Rotational levels of ²⁰⁹Bi¹⁶O⁻ up to J = 80

For the ³Σ⁻ state of ²⁰⁹Bi¹⁶O⁻, with electron spin ignored, let ρ = r/(1.991 Å) > 0 be the scaled bond length and z = 1 − 1/ρ. At rotational quantum number J, in cm⁻¹,

H_J = 0.2862(−d²/dρ² + J(J + 1)/ρ²) + V, V = 367500z² − 462000z³ − 233000z⁴ − 547000z⁵ + 13000000z⁶.

The constant B = 0.2862 belongs to the reduced mass 14.858 u. V was fitted to B3LYP/def2-TZVPPD energies from 1.78 to 2.32 Å (rms error 2 cm⁻¹ about its unrounded minimum) and made to keep a single well outside that range; the rounded numbers define H_J.

Bound the lowest eigenvalue E(J) for J ≤ 80, and the rotational constant B₀ = 0.2862⟨1/ρ²⟩ of the J = 0 state. All claims are about this model, not about experiment.

Bounds, including the coefficients of linear ones, the range of B₀'s percentage change and any figure marked "at least", are rounded outwards (lower ones down, upper ones up). Gaps and percentages come from the printed numbers.

By Sturm's theorem V ≥ 279270(z − 0.0003)² − 0.11 for all z < 1. The right side is Kratzer's potential, 279270/ρ² − 558372.4/ρ + 279102.4. Its 1/ρ² term joins the centrifugal one, leaving a Coulomb problem at any J. With g = 279270/0.2862 = 975786.164 and n = ½ + √(g + (J + ½)²),

E(J) ≥ 279270·0.9997²·(1 − g/n²) − 0.11.

At J = 0, n = 988.319019 and E ≥ 282.2; at J = 80, n = 991.593544 and E ≥ 2120.7. The curve 279000(z − 0.0004)² − 1, also under V and with its own g = 974842.767, gives a lower bound β on the next level when n is raised by 1.

Trial functions ρ^p exp(−bρ) have rational moments. For J = 0 take p = 1131.95 and b = 1130, so that (2263.9 − k)⟨zᵏ⁺¹⟩ = (3.9 − 2k)⟨zᵏ⟩ + k⟨zᵏ⁻¹⟩ and ⟨z⟩ = 0.00172, ⟨z²⟩ = 0.000443357, ⟨z³⟩ = 1.50×10⁻⁶, ⟨z⁴⟩ = 5.87×10⁻⁷, ⟨z⁵⟩ = 1.60×10⁻⁹ and ⟨z⁶⟩ = 1.29×10⁻⁹. The kinetic energy is 0.2862·1130²/2262.9 = 161.496 and ⟨V⟩ = 162.934 − 0.695 − 0.137 − 0.001 + 0.017. The sum ε, rounded up below, is an upper bound, and with the variance σ² Temple's lower bound is ε − σ²/(β − ε).

J | Kratzer's bound | p | b | ε | σ² | β | Temple's bound
0 | 282.2 | 1131.95 | 1130 | 323.62 | 112 | 844.1 | 323.39
20 | 402.1 | 1132.3 | 1130 | 443.42 | 111 | 963.7 | 443.20
40 | 749.8 | 1129.4 | 1126 | 790.98 | 112 | 1310.2 | 790.75
60 | 1323.6 | 1127.2 | 1122 | 1364.98 | 112 | 1882.2 | 1364.75
80 | 2120.7 | 1123.65 | 1116 | 2163.25 | 112 | 2676.7 | 2163.02

At J = 80 the gap between the bounds, relative to the rotational energy 1840, is 2.3% with Kratzer's curve (200 ms) and 0.013% with Temple's (80 ms, given β). Mixing in the powers ρ^(p−2) to ρ^(p+2) gives [2163.18522, 2163.18533], or 6.0×10⁻⁶% (4 ms, given β, p and b), and with ρ^(p−4) to ρ^(p+4) the gap is 5.4×10⁻⁸% (5 ms). Those nine functions give 323.556671 ≤ E(0) ≤ 323.556672, 443.361124 ≤ E(20) ≤ 443.361125, 790.917507 ≤ E(40) ≤ 790.917508, 1364.916286 ≤ E(60) ≤ 1364.916287 and 2163.185314 ≤ E(80) ≤ 2163.185315.

H_J is linear in λ = J(J + 1), so E is a minimum of linear functions and concave in λ. It lies above the chord from λ = 0 to 6480, and below the line given by the J = 0 trial function, whose ⟨1/ρ²⟩ is 2260²/(2263.9·2262.9). For all 81 values of J at once,

323.556 + 0.283893λ ≤ E(J) ≤ 323.62 + 0.285341λ.

At J = 40 (λ = 1640) this reads 789.14052 ≤ E ≤ 791.57924. The chord loses 1.8 there, against 41 for Kratzer's curve.

B₀ is the slope at λ = 0, so it lies between the slopes of the chords on either side. The operator is just as well defined for the unphysical λ = ±¼. Thirteen functions give E ≥ 323.485335470 at λ = −¼, E ≤ 323.556671111 at 0 and E ≥ 323.628006722 at ¼, so 0.28534244 ≤ B₀ ≤ 0.28534257. Zero-point motion thus changes the rotational constant of ²⁰⁹Bi¹⁶O⁻ by −0.2997% to −0.2995%. Dunham's first-order estimate, with ω = 2√(0.2862·367500) and a₁ = −462000/367500 − 2, is B + 3B²(1 + a₁)/ω = 0.28534488, too high by at least 2.3×10⁻⁶.

Concavity also makes the rigid rotor E(0) + B₀λ an upper bound. Its certified excess, beside the usual centrifugal estimate (0.2862²/367500)λ², is:

J | excess | estimate
20 | [0.039370, 0.039428] | 0.0393170
40 | [0.60076, 0.60098] | 0.59947
60 | [2.99371, 2.99420] | 2.98569
80 | [9.39036, 9.39122] | 9.3591

At J = 80 the estimate is too low by at least 0.031.

Gaps and ratios use the printed bounds unless stated. Intermediate decimals and uncertified values are each rounded from full precision.